Replacing the long-range repulsion in a C₁₂H₁₂ non-Kekulé diradical with one hexagon by a short-range lower bound

The molecule is C₁₂H₁₂, with the SMILES [CH2]C(=C)C=C1C=CC(=C)C([CH2])=C1. Its 12 carbons, numbered in that order, have one π orbital each, and the 12 bonds are 1–2–3, 4–5–6–7–8–9, 10–11, 2–4, 5–12, 8–10 and 10–12. The Hamiltonian is H = −t Σ hᵢⱼ + U Σ nᵢ↑nᵢ↓ + Σ Vᵢⱼ(nᵢ − 1)(nⱼ − 1), where hᵢⱼ = Σσ (c†ᵢσ cⱼσ + h.c.) hops along a bond. Here t = 2.4 eV and U = 8 eV. The geometry is idealized as flat, with bonds of 1.4 Å, regular rings, radial bonds from the rings and 120° angles in the chains; 1–2–4–5 and 2–4–5–12 are trans. The last sum has each pair of atoms once. At r Å apart, Vᵢⱼ is the screened form U/(2√(1 + 0.6117r²)) rounded to 0.01 eV, which at the shortest distances gives 2.70 eV at 1.40 Å, 1.87 eV at 2.42 Å and 1.66 eV at 2.80 Å.

E₀ is the lowest energy of this finite Pariser–Parr–Pople model with 12 π electrons. How much of the repulsion can a short-range model keep, while staying below it as an operator?

Bounds are rounded outwards (lower ones down, upper ones up), and the uniform repulsion W is rounded down. Errors come from the printed numbers.

Up to one-body terms the repulsion is ½Σᵢⱼ Vᵢⱼnᵢnⱼ, with Vᵢᵢ = U. Some of its rows are:
atom 1: 8.00, 2.70, 1.87, 1.87, 1.31, 1.16, 0.89, 0.78, 0.65, 0.82, 0.69, 1.02
atom 2: 2.70, 8.00, 2.70, 2.70, 1.87, 1.66, 1.16, 0.98, 0.78, 1.02, 0.82, 1.31
atom 3: 1.87, 2.70, 8.00, 1.87, 1.66, 1.87, 1.31, 1.02, 0.82, 0.98, 0.78, 1.16
atom 4: 1.87, 2.70, 1.87, 8.00, 2.70, 1.87, 1.31, 1.16, 0.89, 1.31, 1.02, 1.87
atom 5: 1.31, 1.87, 1.66, 2.70, 8.00, 2.70, 1.87, 1.66, 1.16, 1.87, 1.31, 2.70
atom 6: 1.16, 1.66, 1.87, 1.87, 2.70, 8.00, 2.70, 1.87, 1.31, 1.66, 1.16, 1.87

Put xᵢ = nᵢ − 1, so that Σxᵢ = 0; all eigenvalues below are on such neutral vectors. If V − W is positive semidefinite on them, dropping ½x·(V − W)x can only lower the energy. This is Onsager's argument, and it leaves the repulsion W and a one-body potential. The simpler model's ground state, tried in the full H, also gives an upper bound. A uniform on-site W can be as large as V's least eigenvalue, 4.601 eV, whose charge pattern is (0.02, −0.11, 0.01, 0.18, −0.42, 0.32, −0.32, 0.46, −0.15, −0.46, 0.13, 0.33). With W = 4.6 eV, the dropped term's mean in H's numerical ground state is spread over V's eigenvectors as follows.

eigenvalue v | ⟨x²⟩ along it | ½(v − 4.6)⟨x²⟩
4.601 | 0.5798 | 0.0003
4.746 | 0.5041 | 0.037
4.870 | 0.4698 | 0.063
5.018 | 0.4847 | 0.101
5.474 | 0.3856 | 0.169
5.732 | 0.2834 | 0.160
6.009 | 0.2241 | 0.158
6.316 | 0.1989 | 0.171
7.857 | 0.1192 | 0.194
7.952 | 0.1369 | 0.229
11.615 | 0.0526 | 0.184

A small semidefinite program then chooses, for each of three ranges, a W that is positive semidefinite on neutral vectors and makes that mean nearly least, and V − W ⪰ 0 is checked exactly after rounding. The longest-ranged W is not shown. The table has each entry where some W isn't 0.

atom or pair | V | W on-site | W up to one bond
1 | 8.00 | 6.12 | 5.84
2 | 8.00 | 4.15 | 5.82
3 | 8.00 | 5.76 | 5.71
4 | 8.00 | 5.30 | 5.35
5 | 8.00 | 4.18 | 5.17
6 | 8.00 | 4.60 | 5.40
7 | 8.00 | 5.08 | 5.58
8 | 8.00 | 4.08 | 5.47
9 | 8.00 | 5.77 | 5.73
10 | 8.00 | 4.05 | 5.52
11 | 8.00 | 5.76 | 5.99
12 | 8.00 | 5.26 | 5.39
1–2 | 2.70 | 0 | 0.72
2–3 | 2.70 | 0 | 0.68
2–4 | 2.70 | 0 | 0.50
4–5 | 2.70 | 0 | 0.29
5–6 | 2.70 | 0 | 0.37
5–12 | 2.70 | 0 | 0.37
6–7 | 2.70 | 0 | 0.54
7–8 | 2.70 | 0 | 0.43
8–9 | 2.70 | 0 | 0.50
8–10 | 2.70 | 0 | 0.47
10–11 | 2.70 | 0 | 0.59
10–12 | 2.70 | 0 | 0.41

Each interacting model's energy is certified by Barta's inequality in Lieb's cone of spin-reflection-positive states, in about 15 s. The best determinant found, with Sᶻ = 1, gives −19.957 eV, which is 1.635 eV above the last row's upper bound. Errors are measured from that bound, as shares of this correlation energy.

W | largest eigenvalue of V − W | dropped term's mean in H's state | Σ⟨nᵢ↑nᵢ↓⟩ in the simpler model | E₀ ≥ | E₀ ≤ | lower bound's error
none (Hartree) | 11.62 | 9.377 | degenerate | −33.879 | – | 751%
uniform on-site | 7.02 | 1.466 | 1.89 | −23.180 | −21.455 | 97%
on-site | 6.67 | 1.047 | 1.82 | −22.715 | −21.507 | 69%
up to one bond | 4.98 | 0.572 | 1.79 | −22.191 | −21.562 | 37%
up to two bonds | 2.42 | 0.308 | 1.75 | −21.910 | −21.582 | 19%
all of V | 0.00 | 0.000 | 1.72 | −21.593 | −21.592 | –

Cutting V off in the fluctuations x, while keeping the one-body potential, isn't safe. Taking U alone or U and the bonds' Vᵢⱼ as W leaves least eigenvalues of −3.40 and −4.25 eV in V − W, and gives energies of about −17.729 and −21.355 eV, both above E₀.